Temple's bound for an excited level of Li₂He₂H₃¹²⁺ as a piece of the triangular lattice

Nuclei 1–7, of charges 1, 1, 1, 3, 3, 2, 2, are fixed in the xy plane at (0,2), (1,1), (1,3), (2,0), (2,4), (3,1) and (3,3), with x in units of 0.25 and y in units of 0.25√3. An electron in ℝ³, at distances r₁, …, r₇ from them, has H = −½Δ − 1/r₁ − 1/r₂ − 1/r₃ − 3/r₄ − 3/r₅ − 2/r₆ − 2/r₇ in atomic units. We enclose the lowest level E that transforms like y under C₂v, about the centroid, from a trial function's mean ⟨H⟩ and variance σ².

Bounds are rounded outwards (lower ones down, upper ones up), and gaps come from the printed numbers. Each basis's ⟨H⟩ and Eckart's numerator are rounded up, and ρ and Eckart's denominator down.

The point group C₂v makes the sites within {2,3}, {4,5} and {6,7} equivalent. The distances, which the sums use unrounded, are
site | to 1 | to 2 | to 3 | to 4 | to 5 | to 6 | to 7 | others' charge/distance, summed
1 | 0 | 0.5 | 0.5 | 1 | 1 | 0.866 | 0.866 | 14.6
2 | 0.5 | 0 | 0.866 | 0.5 | 1.32 | 0.5 | 1 | 17.4
4 | 1 | 0.5 | 1.32 | 0 | 1.73 | 0.5 | 1.32 | 11.0
6 | 0.866 | 0.5 | 1 | 0.5 | 1.32 | 0 | 0.866 | 14.7

All trial functions below have E's symmetry. If ρ is at most the next level of that symmetry, then ⟨(H−E)(H−ρ)⟩ ≥ 0, so E ≥ ⟨H⟩ − σ²/(ρ − ⟨H⟩) once ⟨H⟩ < ρ. Birman–Schwinger with N Sturmian shells on each of the 7 sites and a bounded tail certifies these floors under the first three such levels:
N | lowest | second | third | time
2 | −21.8 | −16.2 | −13.7 | 20 ms
4 | −17.0 | −10.4 | −9.35 | 20 ms
6 | −16.2 | −9.24 | −8.57 | 60 ms
8 | −16.1 | −9.07 | −8.36 | 0.1 s
12 | −15.97 | −9.003 | −8.264 | 2.5 s
So take ρ = −9.01.

As a first trial function u, add up
2e^(−1.5rᵢ²) + 4e^(−8rᵢ²) for i = 2, and its negative for i = 3;
10e^(−8rᵢ²) + 5e^(−50rᵢ²) for i = 4, and its negative for i = 5;
2e^(−1.5rᵢ²) + 7e^(−8rᵢ²) + 2e^(−50rᵢ²) for i = 6, and its negative for i = 7.
With T = −½Δ and V = T − H, normalized u has ⟨T⟩ = 7.18, ⟨V⟩ = 22.93, ‖Tu‖² = 128.0, 2⟨Tu,Vu⟩ = 475.3 and ⟨V²⟩ = 620.4. So ⟨H⟩ is in [−15.76, −15.75] and σ² = ‖Hu‖² − ⟨H⟩² ≈ 128.0 − 475.3 + 620.4 − 248.3, from unrounded integrals, is at most 25.0, which gives E ≥ −15.76 − 25.0/6.74 ≥ −19.5.

Now give each site Gaussians with exponents 0.15×2.5ʲ, j = 0–32 for s, 0–16 for p, 0–7 for d and 2–5 for f, and keep their combinations of that symmetry; the interval integrals take 26 s. Temple uses the Ritz vector, and Lehmann's bound is Temple's maximized over the basis, which grows in j or in angular momentum, whichever gives the smaller σ². The split is the percentage of σ² within 0.03 of a site, from 0.03 to 0.3, and beyond 0.3 (uncertified).
basis | size | ⟨H⟩ | σ² ≤ | split | Temple | Lehmann | its gap/(−E)
s, j≤4 | 15 | −15.57 | 34.0 | 38/52/10 | −20.8 | −19.2 | 23%
s, j≤7 | 24 | −15.84 | 17.6 | 76/20/4 | −18.5 | −17.8 | 12%
s, j≤11 | 36 | −15.847 | 5.11 | 55/31/14 | −16.60 | −16.52 | 4.2%
s, j≤16 | 51 | −15.847 | 2.58 | 11/61/28 | −16.23 | −16.17 | 2.0%
sp, j≤16 | 170 | −15.9359 | 0.369 | 81/14/5 | −15.990 | −15.986 | 0.31%
sp, j≤21 | 185 | −15.9359 | 0.103 | 32/50/18 | −15.951 | −15.950 | 0.088%
spd, j≤21 | 265 | −15.93682 | 0.0314 | 94/4/2 | −15.9414 | −15.9413 | 0.028%
spd, j≤26 | 280 | −15.936827 | 0.00496 | 65/23/12 | −15.93755 | −15.93748 | 0.0041%
spd, j≤32 | 298 | −15.936827 | 0.00213 | 19/53/28 | −15.93714 | −15.93708 | 0.0016%
spdf, j≤32 | 354 | −15.9368376 | 0.000728 | 33/41/26 | −15.936943 | −15.936930 | 0.00058%
In the last row Temple's bound is 0.000728/6.93 ≈ 0.00011 under ⟨H⟩, and beats the Sturmian floor −15.97.

Raising the top exponent from 3.4×10⁷ to 3.3×10⁹ divides σ² by 6.3 and lifts Temple's bound by 0.0039, while the unrounded ⟨H⟩ moves by less than 10⁻⁹. A missing cusp costs variance in proportion to (charge × ψ)² at the site. The best ψ has |ψ| < 0.0001 at {1}, |ψ| = 0.93 at {2,3}, |ψ| = 2.1 at {4,5} and |ψ| = 1.4 at {6,7}, which, counting every site, predicts shares of <1%, 2%, 82% and 16%; within 0.03 of the sites, the row spd, j≤21 has <1%, 2%, 83% and 15% (rounded to total 100%).

Leaving out some of the 354 functions moves the two unrounded bounds as follows:
left out | ⟨H⟩ rises by | Lehmann falls by
j>11 | 3.0×10⁻⁵ | 0.36
exponents up to 0.375 | 7.3×10⁻⁷ | 1.5×10⁻⁶
p | 0.0024 | 0.029
d | 0.00026 | 0.0034
f | 9.8×10⁻⁶ | 0.00014
those on {1} | 7.5×10⁻⁶ | 0.00019
those on {2,3} | 0.0057 | 0.051
those on {4,5} | 0.16 | 0.58
those on {6,7} | 0.044 | 0.055

The second level's floor from N = 2, −16.2, is under E itself and can't serve as ρ. With ρ = −10.4 from N = 4, Temple's last gap would be 0.00013 in place of 0.00011. Lehmann's method with two levels under ρ = −8.27 gives E ≥ −15.936924. Its floor for the second level of this symmetry, with the second Ritz value, puts that level in [−8.98478, −8.98436], which is [6.95205, 6.95257] above E. By Eckart's inequality, at most (⟨H⟩ − E)/(ρ − E) ≤ 8.7×10⁻⁵/6.92 ≤ 1.3×10⁻⁵ of the last Ritz vector's squared norm lies outside the true state. Altogether −15.936924 ≤ E ≤ −15.9368376.